A strict-correlation bound on the ground state of three electrons hopping on 9 sites of a face-centred cubic lattice

A finite lattice model has three spin-polarized electrons, at most one per site. With coordinates in units of 1/√2, the sites are A (3,0,0), B (2,1,0), C (1,2,0), D (3,2,0), E (1,1,1), F (0,2,1), G (2,2,1), H (1,3,1), J (2,3,2). The screened pair energy 120 exp(−r/5)/r is rounded to w = 98, 64, 49, 40, 34, 27 at squared distances r² = 1, 2, 3, 4, 5, 7. A neutralizing background, −(1/3)Σ_j w_ij, gives the rounded site energies v = A −127, B −209, C −214, D −168, E −201, F −172, G −234, H −194, J −153. With n_i counting the particles on site i, the Hamiltonian is Ĥ = T + Σ v_i n_i + W, where W is the total repulsion and T hops with amplitude −t = −50 along the bonds AB, BC, BD, BE, BG, CE, CF, CG, CH, DG, EF, EG, FH, GH, GJ, HJ. E₀ is its lowest eigenvalue.

Bounds are rounded outwards (lower ones down, upper ones up). Gaps come from the printed numbers.

The pair energies are
   B  C  D  E  F  G  H  J
A 98 40 64 49 27 49 27 27
B    98 98 98 49 98 49 40
C       64 98 98 98 98 49
D          49 34 98 49 49
E             98 98 64 49
F                64 98 49
G                   98 98
H                      98

Upper bounds. Without hopping, the best configuration (list of occupied sites) is BFG, with repulsion 49 + 98 + 64 = 211 and site energy −615, so E₀ ≤ −404. A trial vector from diagonalizing 84 states gives E₀ ≤ −699.41, with ⟨n⟩ = A 0.14, B 0.47, C 0.29, D 0.27, E 0.30, F 0.39, G 0.35, H 0.37, J 0.42. Gaps are relative to the 295.41 that hopping gains.

Lower bounds. For any potential u, Ĥ = (T + Σ (v_i + u_i) n_i) + (W − Σ u_i n_i). The first part describes free fermions, and is at least the sum of its lowest filled levels, which are rounded down here. The second is classical, and is at least its minimum over the 84 configurations.
1. Take u = 0. The filled levels sum to −414.52 − 258.46 − 239.72 = −912.70. The classical minimum is 103, at AFJ. So E₀ ≥ −809.70 (gap 37%).
2. Take u = −v, which leaves bare hopping. The filled levels sum to −207.38 − 73.48 − 51.39 = −332.25. The classical minimum is 211 − 615 = −404, at BFG. So E₀ ≥ −736.25 (gap 12%).
3. Take the mean field of the trial occupations, Σ_{j≠i} w_ij ⟨n_j⟩, rounded and shifted: u = (0, 47, 89, 36, 72, 34, 101, 62, 15). The filled levels sum to −343.52 − 214.69 − 185.79 = −744.00. The classical minimum is 162 − 170 = −8, at DEH. So E₀ ≥ −752.00 (gap 18%).
4. Maximize over u, which is Kohn–Sham theory with the strictly correlated functional, and round: u = (0, 73, 105, 44, 77, 56, 131, 90, 58). The filled levels sum to −322.43 − 193.86 − 160.50 = −676.79. The classical minimum is 187 − 236 = −49, at ACG (tied with BCJ, BFG, BFJ, BGH, CGJ and DEH). So E₀ ≥ −725.79 (gap 8.9%).

Before u is rounded, mixtures of the free ground states and of the classical minima share one density, A 0.19, B 0.47, C 0.27, D 0.33, E 0.33, F 0.37, G 0.34, H 0.36, J 0.33 (uncertified; rounding makes them total 2.99). The determinant of the filled levels is itself a trial state, with energy at most −694.0. The gap of 26.38 has two sources: the trial vector lies 3.50 above step 4's sum of levels and 22.88 above its classical minimum. Eight of the vector's likeliest configurations are
configuration | repulsion W | Σu | W − Σu above its minimum | probability
BFJ | 49 + 40 + 49 = 138 | 187 | 0 | 0.076
BFG | 49 + 98 + 64 = 211 | 260 | 0 | 0.059
BCJ | 98 + 40 + 49 = 187 | 236 | 0 | 0.054
BFH | 49 + 49 + 98 = 196 | 219 | 26 | 0.050
DEH | 49 + 49 + 64 = 162 | 211 | 0 | 0.042
BEJ | 98 + 40 + 49 = 187 | 208 | 28 | 0.036
BEH | 98 + 49 + 64 = 211 | 240 | 20 | 0.035
CDJ | 64 + 49 + 49 = 162 | 207 | 4 | 0.032

Changing the hopping, with u optimized anew and each gap relative to that hopping's gain:
t | E₀ ≥, with u = 0 | E₀ ≥, best u | E₀ ≤ | gap
2 | −555.4 | −412.75 | −406.09 | 319%
5 | −561.2 | −431.06 | −415.78 | 130%
20 | −626.6 | −528.48 | −503.57 | 25%
50 | −809.7 | −725.79 | −699.41 | 8.9%
200 | −1797.0 | −1719.85 | −1693.96 | 2.0%